Two electrons in LiH₃⁴⁺, with neighbouring nuclei 0.6 bohr apart

Nuclei of charges 3, 1, 1 and 1 are fixed at the corners of a regular tetrahedron of edge 0.6 bohr. In atomic units and in the continuum, an electron has h = −∇²/2 − Σ Zₖ/rₖ. Bound the lowest level E of H = h₁ + h₂ + 1/r₁₂.

Final and intermediate bounds are rounded outwards (lower ones down, upper ones up). Gaps come from the printed bounds.

1. The united atom. Sharing the kinetic energy and the repulsion as 1/2, 1/6, 1/6, 1/6 makes H an average of ions of charge 6. Their bare ground state has ⟨r₁₂⟩ = 35/96, so Bazley's projection gives E ≥ −36 + min(96/35, 27/2) = −1164/35 ≥ −33.26.

2. The two lowest levels e₁ and e₂ of h. With K = (κ² − ∇²)/2, each 1/rₖ is K/κ on e^(−κrₖ) and at most K/(2κ) on its K-orthogonal complement (Coulomb Sturmians). In K's inner product their normalized overlap is S = (1 + κd)e^(−κd) at distance d. So h's nth level is at least −κ²/2 if Σ Zₖ + λₙ ≤ 2κ, where λₙ is the nth largest eigenvalue of SₖₗZₗ.
At κ = 4.64, S is at most 0.2339 (d = 0.6), and λ₁ is at most the largest row sum with the weights 1, 0.39, 0.39, 0.39:
nucleus 1: 3 + 1.17·0.2339 ≤ 3.274
nuclei 2, 3 and 4: 1 + (3.78·0.2339)/0.39 ≤ 3.268
As 6 + 3.274 ≤ 2·4.64, e₁ ≥ −4.64²/2 ≥ −10.77.
At κ = 3.84, S, rounded up by less than 0.001, is 0.330, and by interlacing λ₂ is at most the largest absolute row sum after removing nucleus 1:
nuclei 2, 3 and 4: 1 + 2·0.330 = 1.66
As 6 + 1.66 ≤ 2·3.84, e₂ ≥ −7.38. Without repulsion, E ≥ −2·10.77 = −21.54.

3. Projecting on the unknown orbital. With Δ = e₂ − e₁, the dipole sum rule limits each coordinate's variance in h's ground state to 1/(2Δ), so ⟨r₁₂⟩ ≤ √(3/Δ) for two electrons in it. Bazley's bound 2e₁ + min(√(Δ/3), Δ) rises with both levels, so their lower bounds may stand in.
E ≥ −2·10.77 + min(√(3.39/3), 3.39) ≥ −20.48.

4. A trial state. Put both electrons in e^(−s) at nucleus 1, with s = 3r. Its kinetic energy is (1/2)·3², its self-repulsion is (5/8)·3, and its potential is 3·v(s), with v = 1/s − (1/s + 1)e^(−2s).
Charge 3 at the centre: v = 1.
Charge 3 at distance 0.6: s = 1.8 and v ≥ 0.51305.
So E ≤ 3² − 6·(3 + 3·0.51305) + (5/8)·3 ≤ −16.35.

Result: −20.48 ≤ E ≤ −16.35. Relative to the trial state's total binding, 16.35, the gaps are 103% (united atom), 31.7% (no repulsion) and 25.3% (sum rule). A Gaussian basis gives e₁ ≈ −9.60 and e₂ ≈ −4.70 (uncertified), with which step 3 would give −17.92.

Second case. Nuclei of charges 3, 1, 1 and 1 are fixed at the corners of a regular tetrahedron of edge 1.1 bohr.

1. The united atom. As in the last case.

2. The two lowest levels e₁ and e₂ of h.
At κ = 4.51, S is at most 0.0418 (d = 1.1), and λ₁ is at most the largest row sum with the weights 1, 0.065, 0.065, 0.065:
nucleus 1: 3 + 0.195·0.0418 ≤ 3.009
nuclei 2, 3 and 4: 1 + (3.13·0.0418)/0.065 ≤ 3.013
As 6 + 3.013 ≤ 2·4.51, e₁ ≥ −4.51²/2 ≥ −10.18.
At κ = 3.60, S, rounded up by less than 0.001, is 0.095, and by interlacing λ₂ is at most the largest absolute row sum after removing nucleus 1:
nuclei 2, 3 and 4: 1 + 2·0.095 = 1.19
As 6 + 1.19 ≤ 2·3.60, e₂ ≥ −6.48. Without repulsion, E ≥ −2·10.18 = −20.36.

3. Projecting on the unknown orbital.
E ≥ −2·10.18 + min(√(3.7/3), 3.7) ≥ −19.25.

4. A trial state. Put both electrons in e^(−s) at nucleus 1, with s = 2.7r. Its kinetic energy is (1/2)·2.7², its self-repulsion is (5/8)·2.7, and its potential is 2.7·v(s), with v = 1/s − (1/s + 1)e^(−2s).
Charge 3 at the centre: v = 1.
Charge 3 at distance 1.1: s = 2.97 and v ≥ 0.33318.
So E ≤ 2.7² − 5.4·(3 + 3·0.33318) + (5/8)·2.7 ≤ −12.62.

Result: −19.25 ≤ E ≤ −12.62. Relative to the trial state's total binding, 12.62, the gaps are 164% (united atom), 61.3% (no repulsion) and 52.5% (sum rule). A Gaussian basis gives e₁ ≈ −7.33 and e₂ ≈ −4.34 (uncertified), with which step 3 would give −13.66.